Building the Kantorovich potential of three electrons on 8 sites of a body-centred cubic lattice

A finite lattice model has three electrons, at most one per site. With coordinates in units of 1/√3, the sites are A (1,0,0), B (1,2,0), C (0,1,1), D (2,1,1), E (0,3,1), F (2,3,1), G (1,2,2), H (3,2,2). The softened Coulomb pair energy 300/√(r² + 9) is rounded to w = 95, 93, 88, 84, 83 at squared distances r² = 1, 4/3, 8/3, 11/3, 4. The mean occupations are ρ = A 0.2, B 0.2, C 0.4, D 0.4, E 0.4, F 0.4, G 0.8, H 0.2. A plan is a mixture of configurations (lists of occupied sites) with these means, and V is the least mean repulsion of any plan. No quantum state with these occupations has less.

The pair energies are
   B  C  D  E  F  G  H
A 93 95 95 84 84 88 83
B    95 95 95 95 93 88
C       93 93 88 95 84
D          88 93 95 95
E             93 95 84
F                95 95
G                   93

Given any potential u on the sites, call a configuration's repulsion minus its sum of u its net energy. If c is the lowest of the 56 net energies, averaging gives V ≥ c + Σ u_i ρ_i. Start from the Hartree potential Σ_{j≠i} w_ij ρ_j, rounded: u = A 249, B 263, C 240, D 243, E 238, F 240, G 207, H 252. The lowest is ABH, with c = 264 − 249 − 263 − 252 = −500, so V ≥ −500 + 702.8 = 202.8.

If every lowest configuration has at most k electrons in a set S, but ρ(S) > k, raising u on S by δ gains δ(ρ(S) − k), until a fuller configuration ties. Each step scans many sets for an S with a large gain. It lists the configurations that are lowest, then one that ties with them soonest and its present net energy.
1. S = G has ρ = 0.8 but gets none from ABH. BGH has 1 there, at 274 − 263 − 207 − 252 = −448, so δ = 52. Now u = (249, 263, 240, 243, 238, 240, 259, 252), c = −500, V ≥ 244.4.
2. S = CDEFG has ρ = 2.4 but gets at most 1 from ABH, BGH. BDG has 2 there, at 283 − 263 − 243 − 259 = −482, so δ = 18. Now u = (249, 263, 258, 261, 256, 258, 277, 252), c = −518, V ≥ 269.6.
3. S = ABCDEFH has ρ = 2.2 but gets 2 from BDG, BGH. AEH has 3 there, at 251 − 249 − 256 − 252 = −506, so δ = 12. Now u = (261, 275, 270, 273, 268, 270, 277, 264), c = −542, V ≥ 272.
4. S = CEFG has ρ = 2 but gets 1 from AEH, BCH, BDG, BGH. AFG has 2 there, at 267 − 261 − 270 − 277 = −541, so δ = 1. Now u = (261, 275, 271, 273, 269, 271, 278, 264), c = −543, V ≥ 273.
5. S = CDEFG has ρ = 2.4 but gets at most 2 from AEH, AFG, BCH, BDG, BGH, CEH. CFG has 3 there, at 278 − 271 − 271 − 278 = −542, so δ = 1. Now u = (261, 275, 272, 274, 270, 272, 279, 264), c = −545, V ≥ 273.4.

The lowest configurations can now be mixed into ρ, and such a plan attains the bound:
probability | configuration | repulsion | sum of u
0.2 | AFG | 84 + 88 + 95 = 267 | 812
0.2 | BDG | 95 + 93 + 95 = 283 | 828
0.2 | CEH | 93 + 84 + 84 = 261 | 806
0.2 | CFG | 88 + 95 + 95 = 278 | 823
0.2 | DEG | 88 + 95 + 95 = 278 | 823
Hence V = 0.2·267 + 0.2·283 + 0.2·261 + 0.2·278 + 0.2·278 = 273.4, which is 77.96 below the mean field, Σ_{i<j} w_ij ρ_i ρ_j = 351.36. Relative to that 77.96, the gap was 91% initially, 37% after step 1, 1.8% after step 3 and 0.51% after step 4.

An error in the potential leaves the bound valid, at this price:
change | a lowest configuration | change in c | change in Σ u_i ρ_i | loss
u_G + 5 | AFG | −5 | 4 | 1
u_G − 5 | CEH | 0 | −4 | 4
u_D + 5 | BDG | −5 | 2 | 3
u_D − 5 | AFG | 0 | −2 | 2
u_F + 5 | AFG | −5 | 2 | 3
u_F − 5 | BDG | 0 | −2 | 2
u_B + 5 | BDG | −5 | 1 | 4
u_B − 5 | AFG | 0 | −1 | 1